The minimal polynomial of a Kitaev–Γ model on an open chain of three sites

Each site has a spin ½ with Pauli matrices X, Y, Z, and a string is a product of these. Without writing a matrix, find the lowest eigenvalue E₀ of
  (a) H = 2X₁X₂ + 2Z₂Z₃ − Y₁Z₂ − Z₁Y₂ − X₂Y₃ − Y₂X₃
  (b) H = −Z₁Z₂ − X₂X₃ + 2X₁Y₂ + 2Y₁X₂ + 2Y₂Z₃ + 2Z₂Y₃

(a) In H², only commuting pairs leave cross terms:
  2(2X₁X₂)(−Y₁Z₂) = −4Z₁Y₂
  2(2X₁X₂)(−Z₁Y₂) = −4Y₁Z₂
  2(2X₁X₂)(−X₂Y₃) = −4X₁Y₃
  2(2Z₂Z₃)(−Y₁Z₂) = −4Y₁Z₃
  2(2Z₂Z₃)(−X₂Y₃) = −4Y₂X₃
  2(2Z₂Z₃)(−Y₂X₃) = −4X₂Y₃
  2(−Y₁Z₂)(−Z₁Y₂) = 2X₁X₂
  2(−Z₁Y₂)(−Y₂X₃) = 2Z₁X₃
  2(−X₂Y₃)(−Y₂X₃) = 2Z₂Z₃
Multiplying on,
  H² = 12 − 4Z₁Y₂ − 4Y₁Z₂ − 4X₁Y₃ − 4Y₁Z₃ − 4Y₂X₃ − 4X₂Y₃ + 2X₁X₂ + 2Z₁X₃ + 2Z₂Z₃
  H³ = 24 + 36X₁X₂ + 36Z₂Z₃ − 30Y₁Z₂ − 24Z₁Y₂ − 30X₂Y₃ − 24Y₂X₃ + 8Z₁X₃ − 10Y₁Z₃ − 10X₁Y₃
  H⁴ = 252 − 128Z₁Y₂ − 128Y₁Z₂ − 96X₁Y₃ − 96Y₁Z₃ − 128Y₂X₃ − 128X₂Y₃ + 112X₁X₂ + 48Z₁X₃ + 112Z₂Z₃

Try H⁴ = a + bH + cH² + dH³. Four of the coefficients require
  X₁Y₃: −4c − 10d = −96
  Z₁X₃: 2c + 8d = 48
  constant: a + 12c + 24d = 252
  X₁X₂: 2b + 2c + 36d = 112
The only solution is a = −36, b = 32, c = 24, d = 0, and it fits every string. No lower degree works, so the eigenvalues are exactly the roots of x⁴ − 24x² − 32x + 36 = (x² − 2x − 18)(x² + 2x − 2). The factor x² − 2x − 18 first vanishes at 1 − √19 ≈ −3.36 and x² + 2x − 2 first vanishes at −1 − √3 ≈ −2.73. The lowest root is 1 − √19 ≈ −3.3589.

Dividing out that root leaves q(x) = x³ + (1 − √19)x² + (−4 − 2√19)x + 2 + 2√19, with q(E₀) = 152 − 40√19, and the projector on the lowest level is
  q(H)/q(E₀) = (1/4)[1 − (3√19/19)X₁X₂ − (3√19/19)Z₂Z₃ + (3√19/19)Y₁Z₂ + (−1/2 + √19/38)Z₁Y₂ + (3√19/19)X₂Y₃ + (−1/2 + √19/38)Y₂X₃ + (−1/2 − √19/38)X₁Y₃ + (−1/2 − √19/38)Y₁Z₃ − (√19/19)Z₁X₃].
Its trace is 8·(1/4) = 2, the number of ground states, and each coefficient in the bracket is that string's mean over them. As a check, ⟨H⟩ = 2·(−3√19/19) + 2·(−3√19/19) − 3√19/19 + 1/2 − √19/38 − 3√19/19 + 1/2 − √19/38 = 1 − √19.

(b) The cross terms are
  2(−Z₁Z₂)(2X₁Y₂) = −4Y₁X₂
  2(−Z₁Z₂)(2Y₁X₂) = −4X₁Y₂
  2(−Z₁Z₂)(2Z₂Y₃) = −4Z₁Y₃
  2(−X₂X₃)(2Y₁X₂) = −4Y₁X₃
  2(−X₂X₃)(2Y₂Z₃) = −4Z₂Y₃
  2(−X₂X₃)(2Z₂Y₃) = −4Y₂Z₃
  2(2X₁Y₂)(2Y₁X₂) = 8Z₁Z₂
  2(2X₁Y₂)(2Y₂Z₃) = 8X₁Z₃
  2(2Y₂Z₃)(2Z₂Y₃) = 8X₂X₃
Multiplying on,
  H² = 18 − 4Y₁X₂ − 4X₁Y₂ − 4Z₁Y₃ − 4Y₁X₃ − 4Z₂Y₃ − 4Y₂Z₃ + 8Z₁Z₂ + 8X₁Z₃ + 8X₂X₃
  H³ = −48 − 42Z₁Z₂ − 42X₂X₃ + 72X₁Y₂ + 60Y₁X₂ + 72Y₂Z₃ + 60Z₂Y₃ + 20Y₁X₃ − 16X₁Z₃ + 20Z₁Y₃
  H⁴ = 612 − 272Y₁X₂ − 272X₁Y₂ − 144Z₁Y₃ − 144Y₁X₃ − 272Z₂Y₃ − 272Y₂Z₃ + 352Z₁Z₂ + 288X₁Z₃ + 352X₂X₃

Try H⁴ = a + bH + cH² + dH³. Four of the coefficients require
  Z₁Y₃: −4c + 20d = −144
  X₁Z₃: 8c − 16d = 288
  constant: a + 18c − 48d = 612
  Z₁Z₂: −b + 8c − 42d = 352
The only solution is a = −36, b = −64, c = 36, d = 0, which fits every string and gives x⁴ − 36x² + 64x + 36 = (x² + 4x − 18)(x² − 4x − 2). The factor x² + 4x − 18 first vanishes at −2 − √22 ≈ −6.69 and x² − 4x − 2 first vanishes at 2 − √6 ≈ −0.45. The lowest root is −2 − √22 ≈ −6.6904.

Now q(x) = x³ + (−2 − √22)x² + (−10 + 4√22)x − 4 + 2√22, with q(E₀) = −352 − 64√22, and
  q(H)/q(E₀) = (1/4)[1 + (3√22/22)Z₁Z₂ + (3√22/22)X₂X₃ + (−1/2 − √22/22)X₁Y₂ − (3√22/22)Y₁X₂ + (−1/2 − √22/22)Y₂Z₃ − (3√22/22)Z₂Y₃ + (−1/2 + √22/22)Z₁Y₃ + (−1/2 + √22/22)Y₁X₃ + (√22/11)X₁Z₃].
Its trace is 8·(1/4) = 2. As a check, ⟨H⟩ = −3√22/22 − 3√22/22 + 2·(−1/2 − √22/22) + 2·(−3√22/22) + 2·(−1/2 − √22/22) + 2·(−3√22/22) = −2 − √22.